Ground-state energy of soft matter in the plane with the flat-topped repulsion exp(−(r/2)⁵)

Identical classical particles lie in the plane at mean density 1, with the pair energy v(r) = exp(−(r/2)⁵). They may coincide. Bound e₀, the infimum of the energy per particle e over all periodic configurations, with any cell and any number of particles in it.

Bounds are rounded outwards (lower ones down, upper ones up). Unless stated otherwise, gaps come from the printed bounds.

Poisson summation gives, for any smooth and rapidly falling radial h,
e = [ĥ(0) − h(0)]/2 + ½ Σ n (v − h)(r) + ½ Σ m ĥ(k),
where n is the mean number of partners at distance r, m ≥ 0 is the Bragg intensity at |k| > 0 (1 for each reciprocal vector of a lattice), and transforms use exp(−2πik·x). The first term is Cohn and Kumar's bound if h ≤ v and ĥ ≥ 0. Numerically v̂(0) = 11.15, and v̂ dips to −0.84 at k = 0.41, so h = v isn't allowed. The triangular crystal has its first Bragg shell at 1.075, and putting that at the dip would take (1.075/0.41)² = 6.9 particles per site.

The best trial crystal from a wider scan, and four of its rivals, with each pair on a site costing v(0) = 1. Both v and e use the unrounded r, and e covers all shells, with the tail bounded.
crystal | per site | first three r (n) on other sites | v(r) | e, at most
triangular | 6 | 2.632 (36), 4.559 (36), 5.264 (36) | 0.0193, <10⁻¹², <10⁻¹² | 2.847202
triangular | 7 | 2.843 (42), 4.924 (42), 5.686 (42) | 0.00301, <10⁻¹², <10⁻¹² | 3.064
triangular | 5 | 2.403 (30), 4.162 (30), 4.806 (30) | 0.0818, <10⁻¹², <10⁻¹² | 3.228
square | 7 | 2.646 (28), 3.742 (28), 5.292 (28) | 0.0174, 1.1×10⁻¹⁰, <10⁻¹² | 3.244
square | 6 | 2.449 (24), 3.464 (24), 4.899 (24) | 0.0636, 1.70×10⁻⁷, <10⁻¹² | 3.263

A certificate of degree 3. With x = 0.15πr² and y = πk²/0.15, the transform takes x, x², x³ times e⁻ˣ to 1 − y, 2 − 4y + y², 6 − 18y + 9y² − y³ times 0.15^(−1) e⁻ʸ. So
h = (0.9998 + 0.1345x + 0.09145x² − 0.05488x³) e⁻ˣ has
ĥ = 0.15^(−1) (0.98792 + 0.48754y − 0.40247y² + 0.05488y³) e⁻ʸ.
Interval arithmetic proves h ≤ v and ĥ ≥ 0. It's nearly tight at r = 0 (v = 1.000, h = 0.9998), r = 2.63 (v = 0.01960, h = 0.01956) and k = 0.45 (ĥ = 0.00028). With ĥ(0) = 6.5861 it gives e₀ ≥ 2.793.

Higher degrees, verified in the same way, with the best of five widths. Gaps are relative to the correlation energy, 2.728, by which the upper bound undercuts the 5.575 of uncorrelated particles. The shells (uncertified) are the first with a weight over 0.001 in the relaxed optimum, the cheapest n, m ≥ 0 that obey Poisson's formula to that degree. No configuration need have them.
degree | x/πr² | r (n) | k (m) | lower bound | gap | seconds (for that width)
3 | 0.15 | 0 (4.88), 2.634 (37.3) | 0.449 (6.39) | 2.7950 | 1.9% | 0.02
7 | 0.15 | 0 (5.01), 2.637 (36.3), 4.722 (57.6) | 0.439 (6.04), 0.789 (10.1) | 2.84208 | 0.19% | 0.04
15 | 0.15 | 0 (5.02), 2.637 (36.1), 4.574 (37.1) | 0.438 (6), 0.76 (6.18) | 2.846909 | 0.011% | 0.09
27 | 0.25 | 0 (5.02), 2.637 (36.1), 4.567 (36.1) | 0.438 (6), 0.758 (6) | 2.847054 | 0.0054% | 0.2
41 | 0.08 | 0 (5.02), 2.637 (36.1), 4.567 (36.1) | 0.438 (6), 0.758 (6) | 2.847054 | 0.0054% | 0.4
So 2.847054 ≤ e₀ ≤ 2.847202.

The gap, from unrounded values, shell by shell in the best trial state:
shell | n or m | share of gap
r = 0 | 5 | under 0.1%
r = 2.632 | 36 | 72.8%
r = 4.559 | 36 | 1.4%
k = 0.439 | 6 | 23.5%
k = 0.76 | 6 | 1.1%
k = 0.877 | 6 | 0.4%
Farther shells supply 0.8%.

The last h also proves e₀ ≥ 3.347054ρ − 0.5 at every density ρ. If no two particles are closer than r₀, h ≤ v is only needed beyond it, and degree 41 gives e ≥ 2.84980 for r₀ = 0.05. So no configuration that keeps all particles 0.05 apart can reach e₀.